Josephson array at offset charge 1/2 on the four-dimensional hypercubic lattice: moment bootstrap

On the infinite four-dimensional hypercubic lattice, each site has a phase θ and an integer charge n = −i∂/∂θ. A site has 8 neighbours. With ν = n − 1/2 and θ_ij = θ_i − θ_j,
H = ½ Σ ν_i² − 0.05 Σ_⟨ij⟩ cos θ_ij.
Bound the ground-state energy per site, e.

Bounds and proved ranges are rounded outwards (lower ends down, upper ends up). Gaps come from the rounded bounds.

A first lower bound is an uncertainty relation. Let C + iS = 0.05 Σ_j exp i(θ − θ_j) around a site, so that C² + S² ≤ 0.16. For A = ν − i(3/4)S, A†A ≥ 0 reads ν² ≥ ¾C − (9/16)S². A site's energy is at least ½ν² − ½C ≥ (9/32)C² − (1/8)C − 0.045, so e ≥ −53/900. Using instead ν² ≥ 1/4 and C ≤ 0.4 gives −0.075.

Trial states give the upper bounds 0.0643 from a mean-field product with ⟨n⟩ = 0.50 and |⟨exp iθ⟩| = 0.60; 0.0637 from a product of clusters of 4 sites.

The bootstrap works with the moments of a large periodic lattice's ground state, which stays a ground state when averaged over the space group, complex conjugation, the global phase and (θ, ν) → (−θ, −ν). Let 1 be a neighbour of site 0, with a prime for another such neighbour, and average over the choices. Products are Weyl-ordered. Then
e = ½⟨ν²⟩ − 0.2⟨cos(θ₀ − θ₁)⟩.
Minimizing this under constraints that the ground state obeys gives a lower bound. For any operators O, the matrix ⟨O†O′⟩ is positive (positivity), and ⟨[H, O]⟩ = 0 (stationarity). As no O can lower the energy, the matrix G(O, O′) = ½⟨O†[H, O′] + O′†[H, O]⟩ is positive too (stability). For example,
⟨[H, ν₀ exp i(θ₀ − θ₁)]⟩ = −0.025 − 0.175⟨cos(θ₁ − θ₁′)⟩ − ⟨ν₀ν₁ cos(θ₀ − θ₁)⟩ + ⟨ν₀² cos(θ₀ − θ₁)⟩ + 0.025⟨cos(2θ₀ − 2θ₁)⟩ + 0.175⟨cos(2θ₀ − θ₁ − θ₁′)⟩ = 0
G(ν, ν) = 0.2⟨cos(θ₀ − θ₁)⟩
G(exp(iθ), exp(iθ)) = 1/2
G(ν exp(iθ), ν exp(iθ)) = 1/8 + (3/2)⟨ν²⟩ + 0.2⟨cos(θ₀ − θ₁)⟩
G(exp(iθ), ν exp(iθ)) = 1/4 + ⟨ν²⟩

The first rung is positivity for the operators 1, ν₀, and ν_j and exp ±iθ_0j for the 8 neighbours j of site 0. Later rungs add stationarity and stability, which grow with the moments in use, and these groups of operators (not counting any that the first rung has):
phases (9 operators): exp iθ within one step
far (144 operators): ν and exp iθ_ij on bonds with an end within one step
two-step (120 operators): exp iθ_ik for two-step paths ijk that contain site 0
doubles (184 operators): exp 2iθ_ij on bonds at site 0, and exp ±i(θ_ji + θ_jk) for paths ijk that contain site 0
kicks (50 operators): exp iθ_i times 1, ν_i, ν_j or exp iθ_ij on the same bonds
currents (32 operators): ν_i exp ±iθ_ij there
integers: ⟨O†N(N − 1)O′⟩ is positive for phase factors O, as N = n₀ or n₀ + n_j is a whole number
Each dual certificate is checked in interval arithmetic. Its residual is controlled by a priori bounds from ⟨ν²⟩ ≤ 0.66, which holds because e is at most the energy of n = 0.

Each row keeps the earlier constraints. Where there was a choice, the first column shows the gap that each candidate would leave, and the best was taken. Gaps to 0.0637 are relative to the best trial state's gain over the state n = 0, which is 1/8 − 0.0637 = 0.0613.
gap if added | added | moments | largest matrix | e ≥ | gap | seconds (other candidates excluded)
– | first rung | 10 | 26 | −0.0390 | 168% | 0.02
phases 168%, far 164%, two-step 139%, doubles 143%, kicks 122%, currents 123%, integers 96%, stationarity 168%, stability 168% | integers | 46 | 26 | 0.0049 | 96% | 0.02
phases 96%, far 92%, two-step 77%, doubles 71%, kicks 37%, currents 38%, stationarity 96%, stability 96% | kicks | 57 | 50 | 0.0413 | 37% | 0.05
phases 37%, far 37%, two-step 36%, doubles 37%, currents 29%, stationarity 36%, stability 37% | currents | 59 | 58 | 0.0457 | 29% | 0.09
phases 29%, far 26%, two-step 19%, doubles 27%, stationarity 29%, stability 29% | two-step | 232 | 178 | 0.0519 | 19% | 1
phases 19%, far 19%, doubles 19%, stationarity 19%, stability 19% | far | 314 | 322 | 0.0523 | 19% | 6
phases 19%, doubles 18%, stationarity 18%, stability 18% | stationarity | 314 | 322 | 0.0528 | 18% | 8
phases 18%, doubles 17%, stability 18% | doubles | 546 | 506 | 0.0531 | 17% | 36
phases 17%, stability 17% | stability | 731 | 506 | 0.0531 | 17% | 81
– | phases | 731 | 506 | 0.0531 | 17% | 69
The last rung has 38 stationarity equations. Its gap is 115% without integers, 26% without currents, 20% without two-step, 19% without far, 18% without stationarity, 18% without doubles and still 17% without any one of stability, kicks or phases.

Some optimal moments of the first and last rungs follow. They are uncertified, and quantities at an optimum use their unrounded values. Extremizing a moment on the last rung, with the energy held below the best trial state's, proves a range for it. A dash marks a first-rung moment that isn't in e, or a range that wasn't calculated.
moment | first rung | last rung | proved range
⟨ν²⟩ | 0.061 | 0.270 | 0.255 to 0.304
⟨cos(θ₀ − θ₁)⟩ | 0.35 | 0.41 | 0.31 to 0.44
⟨ν₀ν₁⟩ | – | −0.02 | −0.10 to 0.07
⟨cos(2θ₀ − 2θ₁)⟩ | – | 0.006 | –
At the last optimum, G(exp(iθ), ν exp(iθ))² ≤ G(exp(iθ), exp(iθ)) G(ν exp(iθ), ν exp(iθ)) reads 0.520² ≤ 0.500 × 0.612. In all, 0.0531 ≤ e ≤ 0.0637.

With integers, kicks, currents, two-step and far added, at other Josephson couplings:
factor | e ≥ | trial state's e | ⟨ν²⟩
1/4 | 0.1089 | 0.1118 | 0.249 to 0.263
1/2 | 0.0915 | 0.0972 | 0.249 to 0.283
2 | −0.042 | −0.019 | 0.25 to 0.46
4 | −0.265 | −0.227 | 0.29 to 0.71